Closed-walk bounds for the Γ-matrix Kitaev model on the prismatic pentagonal lattice, K = (3, 2, 1)

Spins 3/2, each with five anticommuting Hermitian matrices Γ that square to 1, sit on the infinite prismatic pentagonal lattice (the dual of the tiling 3³.4²). Its 2D cell has three sites (A, B1, B2), and B2(−1,0) is B2 shifted by (−1,0) cells. Each cell's five bonds form three symmetry classes:
class 1, K₁ = 3: B1–B2, B1–B2(−1,0) (making chains)
class 2, K₂ = 2: A–B1, A–B2(0,−1) (making three-site paths)
class 3, K₃ = 1: A–A(1,0) (making chains)
A site uses a different Γ for each of its bonds in H = Σ K ΓᵢΓⱼ. Bound the ground-state energy per site, e, without assuming a flux sector.

Bounds are rounded outwards (lower ones down, upper ones up), and any percentage after “over” down. Gaps come from the printed bounds.

Kitaev's mapping turns H into free Majorana fermions with conserved bond signs uᵢⱼ = −uⱼᵢ = ±1. For the best signs, e = −⟨|ε|⟩/2, averaged over the eigenvalues ε of Mᵢⱼ = iKuᵢⱼ. Row sums show |ε| ≤ 8. The moments μₙ = ⟨εⁿ⟩ count closed walks, and odd loops cancel against their reverses. Let w₁, w₂, w₃, w₄ be the mean product of iu around these loops, from −1 (π flux) to 1:
w₁: A–B1–B2–B1(1,0)–A(1,0)–B2(1,−1)–B1(1,−1)–B2(0,−1), one octagon a cell
w₂: A–B1–B2–B1(1,0)–B2(1,0)–B1(2,0)–A(2,0)–A(1,0), two octagons a cell
w₃: A–B1–B2–A(0,1)–A(1,1)–B2(1,0)–B1(1,0)–A(1,0), two octagons a cell
w₄: A–B1–B2–A(0,1)–A(1,1)–A(2,1)–B2(2,0)–B1(2,0)–A(2,0)–A(1,0), two decagons a cell
With ΣK² = 10 at A and 22 at B1,
  μ₂ = 18
  μ₄ = 582
  μ₆ = 21780
  μ₈ = 868806 + 6912w₁ + 3456w₂ + 1536w₃
  μ₁₀ = 35932668 + 855360w₁ + 388800w₂ + 159360w₃ + 1920w₄
  μ₁₂ = 1521793692 + 70419456w₁ + 29750976w₂ + 11556864w₃ + 253440w₄ + 1132416v
where −1 ≤ v ≤ 1 averages the 13 further loops a cell that 12 steps can trace.

Cauchy–Schwarz gives e ≥ −√μ₂/2 ≥ −2.1214. An even polynomial that touches t = |ε| from above at 2 and 6 uses more:
  10944 + 3760t² − 92t⁴ + t⁶ − 12288t = (t − 2)²(t − 6)²(76 + 16t + t²) ≥ 0.
Averaging gives 12288⟨|ε|⟩ ≤ 46860 for any flux. So e ≥ −3905/2048 > −1.9068.

For a trial sector, take u = 1 along each bond as listed, but −1 on A(0,1)–B1(0,1), repeated by (2,0) and (1,−1). Then w₁ = −1, w₂ = −1, w₃ = −1 and w₄ = 1, and this sector has μ₄ = 582 and μ₆ = 21780. Hölder's inequality gives e ≤ −√(μ₂³/μ₄)/2 ≤ −1.5827, and polynomials under |ε| of degree 8, 12, 16 and 60 give −1.7601, −1.8128, −1.8440 and −1.8640. An uncertified band sum is −1.8641.

Any even polynomial above |ε| on [0, 8] bounds e from below once every loop is given its worst flux. A linear program picks one of each degree, and Sturm's theorem checks it. The last two columns describe the uncertified optimum, and like the gap they use the loop relations.
degree | loop types | e ≥ | with loop relations | relative gap to −1.8640 | touches at t | w₁, w₂, w₃, w₄
2 | 0 | −2.1214 | −2.1214 | 14% | 4.2 | –
4 | 0 | −2.0035 | −2.0035 | 7.5% | 3.5, 8.0 | –
6 | 0 | −1.9004 | −1.9004 | 2.0% | 2.3, 6.2 | –
8 | 3 | −1.8908 | −1.8908 | 1.4% | 2.2, 6.0, 8.0 | −1, −1, −1
10 | 4 | −1.8739 | −1.8739 | 0.53% | 1.8, 4.5, 6.4 | −1, −1, −1, 1
12 | 9 | −1.8734 | −1.8712 | 0.39% | 1.7, 4.3, 6.4, 8.0 | −1, −1, −1, 1
14 | 31 | −1.8693 | −1.8673 | 0.18% | 1.6, 3.7, 5.7, 6.5 | −1, −1, −1, 1
16 | 82 | −1.8693 | −1.8668 | 0.15% | 1.6, 3.6, 5.6, 6.5, 8.0 | −1, −1, −1, 1
The 2840 loop relations at degree 16 are among the linear inequalities that follow when two loops' signs fix that of a third.

The best lower bound is the table's entry for degree 16 with loop relations, from a separate polynomial that isn't printed. So −1.8668 ≤ e ≤ −1.8640. At degree 16 with the loop relations, w₁ ≥ −0.67 would force e ≥ −1.8639, so over 83% of those octagons have π flux; and w₂ ≥ −0.7 would force e ≥ −1.8639, so over 85% of those octagons have π flux; and w₃ ≥ −0.47 would force e ≥ −1.8639, so over 73% of those octagons have π flux. Only w₁, w₂ and w₃ were tested in this way.